Two electrons and a fixed charge of 1.2, lowest ³Pᵉ state: a moment bootstrap for the energy, and which identities to add

Electrons 1 and 2 move around a fixed nucleus of charge 1.2. Their distances from it are a and b, and from each other u, and ∇ acts on the coordinates of both. E is the lowest level with orbital angular momentum 1 and even parity. In atomic units
  H = −∇²/2 + V, with V = −6/(5a) − 6/(5b) + 1/u.
A large variational calculation gives E ≈ −0.201721 (computed), and the continuum for this symmetry starts at −0.18 (the symmetry rules out s orbitals). The task is to prove a lower bound without a basis set.

Use Hylleraas's coordinates s = a + b, t = a − b and u. Let p = ab, and let c = (a² + b² − u²)/(2ab) be the cosine of the angle at the nucleus. So V = 1/u − 6s/(5p), and the configurations are |t| ≤ u ≤ s. The Cartesian coordinates x₁, y₁, x₂, y₂ are measured from the nucleus. The lowest state with angular momentum 0 about the z axis is unique and has no nodes beyond those that its symmetry forces, so it is χ times a function of s, t and u that is even in t, where χ = x₁y₂ − y₁x₂. As ∇²χ = 0, ∇²(χf) = χΔf, where Δf = ∇²f + 2∇χ·∇f/χ. Then
  |∇s|² = 2, |∇t|² = 2, |∇u|² = 2, ∇s·∇t = 0, ∇s·∇u = s(1 − c)/u, ∇t·∇u = t(1 + c)/u, Δs = 4s/p, Δt = −4t/p, Δu = 8/u.

Let ψ be the lowest state, ⟨X⟩ the mean of X with weight |ψ|², and g = ∇ ln(ψ/χ). For any function f, ⟨f(H − E)⟩ = 0, which after integrating by parts reads
  ⟨f|g|²/2 + f(V − E) − Δf/4⟩ = 0.
For any vector field Y, integrating by parts gives
  ⟨Y·g + div Y/2⟩ = 0,
where div includes the weight |χ|², so that div(h∇v) = ∇h·∇v + hΔv. Here Y and ∇f must stay bounded near the charges, have no jumps, and grow at most like a power, so that no boundary term is left. The bootstrap keeps a few of these identities, forgets that they come from a wave function, and allows any probability distribution of the configuration and of g that satisfies them. The bound is the lowest energy of any allowed distribution. An identity that this distribution already satisfies can't improve it alone. One that it violates may not either, if other distributions tie with it. To prove a bound, add the identities with multipliers, so that f and Y become sums, and κ multiplies the virial theorem, ⟨|g|²/2 − V′/2⟩ = 0, where V′ is the derivative of V with respect to a dilation, which multiplies each term by its degree in length. Completing the square in g gives
  ⟨f(V − E) − κV′/2 − Δf/4 + div Y/2 − |Y|²/(2(f + κ))⟩ ≤ 0, provided that f ≥ 0 and f + κ ≥ 0.
So if the function in these brackets is nowhere negative with E₀ in place of E, then (E − E₀)⟨f⟩ ≥ 0, and E ≥ E₀. “Proved” means that this was verified rigorously for all configurations by Bernstein subdivision. Proved bounds are rounded down, and the gaps and their percentages come from the bounds and E as printed. Limits are for ε → 0⁺, and a vanishing probability can still add to a mean that is large there. The distributions are rounded, so they meet even the kept identities only to within about 3% of their terms.

Each round scans a list of 25 simple identities for single additions, taking each f with its matching Y. It also looks for groups, by adding all the identities up to some degree and, if they gain, dropping the least useful in turn. It sets aside additions that gain too little, are numerically doubtful, or would bring more than 8 new identities or 20 in all. Of the rest it keeps the one with the largest estimate of ln(old gap/new gap)/(n + 1), even if another has a better bound. Here n is the number of identities added, and the gap is to the computed E. Any other additions shown are picked afterwards, and only if their bounds are worse and don't nearly tie. The tests on the distributions also come afterwards, and play no part in the choice.

Start with (1) and (2):
  (1) f = 1: ⟨|g|²⟩/2 + ⟨1/u⟩ − 6⟨s/p⟩/5 − E = 0.
  (2) Y = ∇s: ⟨∇s·g⟩ + 2⟨s/p⟩ = 0.
With f = 1 and Y = 0.6∇s, E ≥ −0.36 is proved, which leaves a gap of 0.16 to the computed E.
The allowed distribution with the lowest energy is about this one (computed), which no wave function has:
  probability 1 at s = 1/ε, t = 0, u = 1/ε (both far away, in line on opposite sides of the nucleus), with g = −0.6∇s
  probability 0.3ε at s = 10 + ε, t = 10, u = 10 (electron 2 at the nucleus, in line on the same side of the nucleus), with g = −0.6∇s

Round 1. Some of the candidate identities, tested on this distribution with E = −0.36:
  (3) The virial theorem, from ⟨[H, G]⟩ = 0 for the generator G of dilations: ⟨|g|²⟩/2 + ⟨1/u⟩/2 − 3⟨s/p⟩/5 = 0.
    Here the left side is 0.360 + 0 − 0.360 ≈ 0.000.
  (4) f = u: ⟨u|g|²⟩/2 − 2⟨1/u⟩ + 1 − 6⟨su/p⟩/5 − E⟨u⟩ = 0.
    Here the left side tends to +∞.
  (5) Y = u∇s: ⟨u∇s·g⟩ + ⟨s(1 − c)/u⟩/2 + 2⟨su/p⟩ = 0.
    Here the left side tends to −∞.
  (6) Y = t∇t: ⟨t∇t·g⟩ + 1 − 2⟨t²/p⟩ = 0.
    Here the left side is 0 + 1.0 − 12.0 ≈ −11.0.
  (7) Y = ∇u: ⟨∇u·g⟩ + 4⟨1/u⟩ = 0.
    Here the left side is −1.20 + 0 ≈ −1.20.
Adding identities to those kept so far would give (computed):
  (3): no gain (meaning under about 1% of what is left to gain)
  (4), (5) and (6): E ≥ −0.221
  (7): no gain
Keep (4), (5) and (6). Leaving one of them out would give, for example (computed):
  (4) and (6) alone: no gain
  (4) and (5) alone: no gain
With f = 1 + 0.4466u and Y = (0.7 + 0.198u)∇s − 0.07t∇t, E ≥ −0.222 is proved, which leaves a gap of 0.020.
The allowed distribution with the lowest energy is about this one (computed), which no wave function has:
  probability 0.957 at s = 7.8, t = 0, u = 7.8 (in line on opposite sides of the nucleus), with g = −0.501∇s
  probability 0.043 at s = 109, t = 92, u = 92 (in line on the same side of the nucleus), with g = −0.449∇s + 0.153∇t
  probability 0.35ε² at s = 1/ε + ε, t = 1/ε, u = 1/ε (electron 2 at the nucleus, electron 1 far away, in line on the same side of the nucleus), with g = −0.443∇s + 0.157∇t
  probability 0.0036ε at s = 10 + ε, t = 0, u = ε (electrons 1 and 2 together), with g = −0.7∇s

Round 2. Some of the candidate identities, tested on this distribution with E = −0.222:
  (8) f = s: ⟨s|g|²⟩/2 + ⟨s/u⟩ − ⟨s/p⟩ − 6⟨s²/p⟩/5 − E⟨s⟩ = 0.
    Here the left side is 2.93 + 1.04 − 0.50 − 6.15 + 2.70 ≈ 0.02.
  (9) Y = s∇s: ⟨s∇s·g⟩ + 1 + 2⟨s²/p⟩ = 0.
    Here the left side is −11.7 + 1.0 + 10.3 ≈ −0.4.
  (10) Y = u∇u: ⟨u∇u·g⟩ + 5 = 0.
    Here the left side is −6.27 + 5.00 ≈ −1.27.
  (7) as above.
    Here the left side is −0.946 + 0.507 ≈ −0.439.
  (3) as above.
    Here the left side is 0.250 + 0.063 − 0.298 ≈ 0.015.
Adding identities to those kept so far would give (computed):
  (8) and (9): no gain
  (10): E ≥ −0.2212
  (7): E ≥ −0.2179
  (3): E ≥ −0.2210
Keep (7). With f = 1 + 0.33u and Y = (0.66 + 0.14u)∇s − 0.06t∇t − 0.07∇u, E ≥ −0.2185 is proved, which leaves a gap of 0.017.
The allowed distribution with the lowest energy is about this one (computed), which no wave function has:
  probability 0.61 at s = 6.8, t = 0, u = 6.8 (in line on opposite sides of the nucleus), with g = −0.497∇s + 0.022∇u
  probability 0.39 at s = 24.3, t = 15.9, u = 15.9 (in line on the same side of the nucleus), with g = −0.462∇s + 0.153∇t + 0.011∇u
  probability 0.16ε² at s = 1/ε + ε, t = 1/ε, u = 1/ε (electron 2 at the nucleus, electron 1 far away, in line on the same side of the nucleus), with g = −0.424∇s + 0.182∇t

Round 3. Some of the candidate identities, tested on this distribution with E = −0.2185:
  (10) as above.
    Here the left side is −1.91 + 5.00 ≈ 3.09.
  (8) as above.
    Here the left side is 3.21 + 1.21 − 0.47 − 6.59 + 2.98 ≈ 0.34.
  (11) Y = s∇u: ⟨s∇u·g⟩ + ⟨s(9 − c)/u⟩/2 = 0.
    Here the left side is −0.83 + 5.43 ≈ 4.60.
  (12) f = s²: ⟨s²|g|²⟩/2 − 1 + ⟨s²/u⟩ − 2⟨s²/p⟩ − 6⟨s³/p⟩/5 − E⟨s²⟩ = 0.
    Here the left side tends to −∞.
  (13) Y = s²∇s: ⟨s²∇s·g⟩ + 2⟨s⟩ + 2⟨s³/p⟩ = 0.
    Here the left side tends to +∞.
  (9) as above.
    Here the left side is −12.7 + 1.0 + 11.0 ≈ −0.7.
  (3) as above.
    Here the left side is 0.231 + 0.057 − 0.283 ≈ 0.005.
Adding identities to those kept so far would give (computed):
  (8), (10) and (11): E ≥ −0.2143
  (10): E ≥ −0.2162
  (12) and (13): no gain
  (8) and (9): E ≥ −0.2176
  (3): E ≥ −0.2177
Keep (8), (10) and (11). Leaving one of them out would give, for example (computed):
  (8) and (11) alone: E ≥ −0.2151
  (8) and (10) alone: E ≥ −0.2162
With f = 1 + 0.035s + 0.217u and Y = (0.75 + 0.1u)∇s − 0.054t∇t + (−0.14 + 0.016s − 0.013u)∇u, E ≥ −0.2146 is proved, which leaves a gap of 0.013.
The allowed distribution with the lowest energy is about this one (computed), which no wave function has:
  probability 0.65 at s = 9.2, t = 0, u = 9 (156° apart as seen from the nucleus), with g = −0.504∇s + 0.034∇u
  probability 0.35 at s = 13.4, t = 9, u = 9 (in line on the same side of the nucleus), with g = −0.482∇s + 0.14∇t + 0.012∇u
  probability 0.8ε² at s = 1/ε² + 1/ε, t = 0, u = 1/ε (both far away, in the same direction from the nucleus), with g = −0.457∇u
  probability 0.78ε² at s = 1/ε² + 1/ε, t = 1/ε², u = 1/ε² + 1/ε (both far away, in line on opposite sides of the nucleus), with g = −0.397∇s + 0.214∇t − 0.012∇u
  probability 0.01ε² at s = ε + ε², t = 0, u = ε² (both at the nucleus, in the same direction from the nucleus), with g = −0.75∇s + 0.14∇u

Round 4. Some of the candidate identities, tested on this distribution with E = −0.2146:
  (14) f = t²: ⟨t²|g|²⟩/2 − 1 + ⟨t²/u⟩ + 2⟨t²/p⟩ − 6⟨st²/p⟩/5 − E⟨t²⟩ = 0.
    Here the left side tends to +∞.
  (15) Y = t²∇s: ⟨t²∇s·g⟩ + 2⟨st²/p⟩ = 0.
    Here the left side tends to −∞.
  (9) as above.
    Here the left side is −10.8 + 1.0 + 10.3 ≈ 0.5.
  (16) f = u²: ⟨u²|g|²⟩/2 − 5 + ⟨u⟩ − 6⟨su²/p⟩/5 − E⟨u²⟩ = 0.
    Here the left side tends to +∞.
  (17) f = su: ⟨su|g|²⟩/2 + ⟨s(c − 5)/u⟩/2 + ⟨s⟩ − ⟨su/p⟩ − 6⟨s²u/p⟩/5 − E⟨su⟩ = 0.
    Here the left side tends to +∞.
  (18) Y = su∇s: ⟨su∇s·g⟩ + ⟨s²(1 − c)/u⟩/2 + ⟨u⟩ + 2⟨s²u/p⟩ = 0.
    Here the left side tends to −∞.
  (3) as above.
    Here the left side is 0.233 + 0.061 − 0.284 ≈ 0.010.
  (19) Y = st∇t: ⟨st∇t·g⟩ + ⟨s⟩ − 2⟨st²/p⟩ = 0.
    Here the left side tends to +∞.
  (20) Y = u²∇s: ⟨u²∇s·g⟩ + ⟨s(1 − c)⟩ + 2⟨su²/p⟩ = 0.
    Here the left side tends to −∞.
Adding identities to those kept so far would give (computed):
  (14) and (15): no gain
  (16) and (20): no gain
  (9): E ≥ −0.2133
  (3): E ≥ −0.2139
  (3), (9), (15), (16), (17), (18) and (19): E ≥ −0.2063
Keep (3), (9), (15), (16), (17), (18) and (19). Leaving one of them out would give, for example (computed):
  (3), (9), (15), (16), (17) and (18) alone: E ≥ −0.2117
  (9), (15), (16), (17), (18) and (19) alone: E ≥ −0.2087
With f = 1 + 0.056s − 0.122u + 0.0691su − 0.00445u², Y = (1.273 + 0.1s − 0.107u + 0.029su − 0.0022t²)∇s + (−0.002t − 0.012st)∇t + (−0.56 + 0.042s − 0.024u)∇u and κ = 2, E ≥ −0.2064 is proved, which leaves a gap of 0.0047.

Round 5. Some of the candidate identities:
  (21) Y = tu∇t: ⟨tu∇t·g⟩ + ⟨t²(1 + c)/u⟩/2 + ⟨u⟩ − 2⟨t²u/p⟩ = 0.
Adding identities to those kept so far would give (computed):
  (12) and (13): E ≥ −0.2059
  (21): E ≥ −0.2055
  (20): no gain
  (14): no gain
Keep (21). With f = 1 + 0.063s + 0.0002u + 0.051su − 0.0089u², Y = (1.095 + 0.09s − 0.043u + 0.019su − 0.0017t²)∇s + (−0.015t − 0.013st + 0.005tu)∇t + (−0.437 + 0.027s − 0.018u)∇u and κ = 1.5, E ≥ −0.2056 is proved, which leaves a gap of 0.0039.
One more round was tried, but did not end in a better proved bound.

With 17 identities, the gap is 2.5% of the first one, and 18% of the binding energy.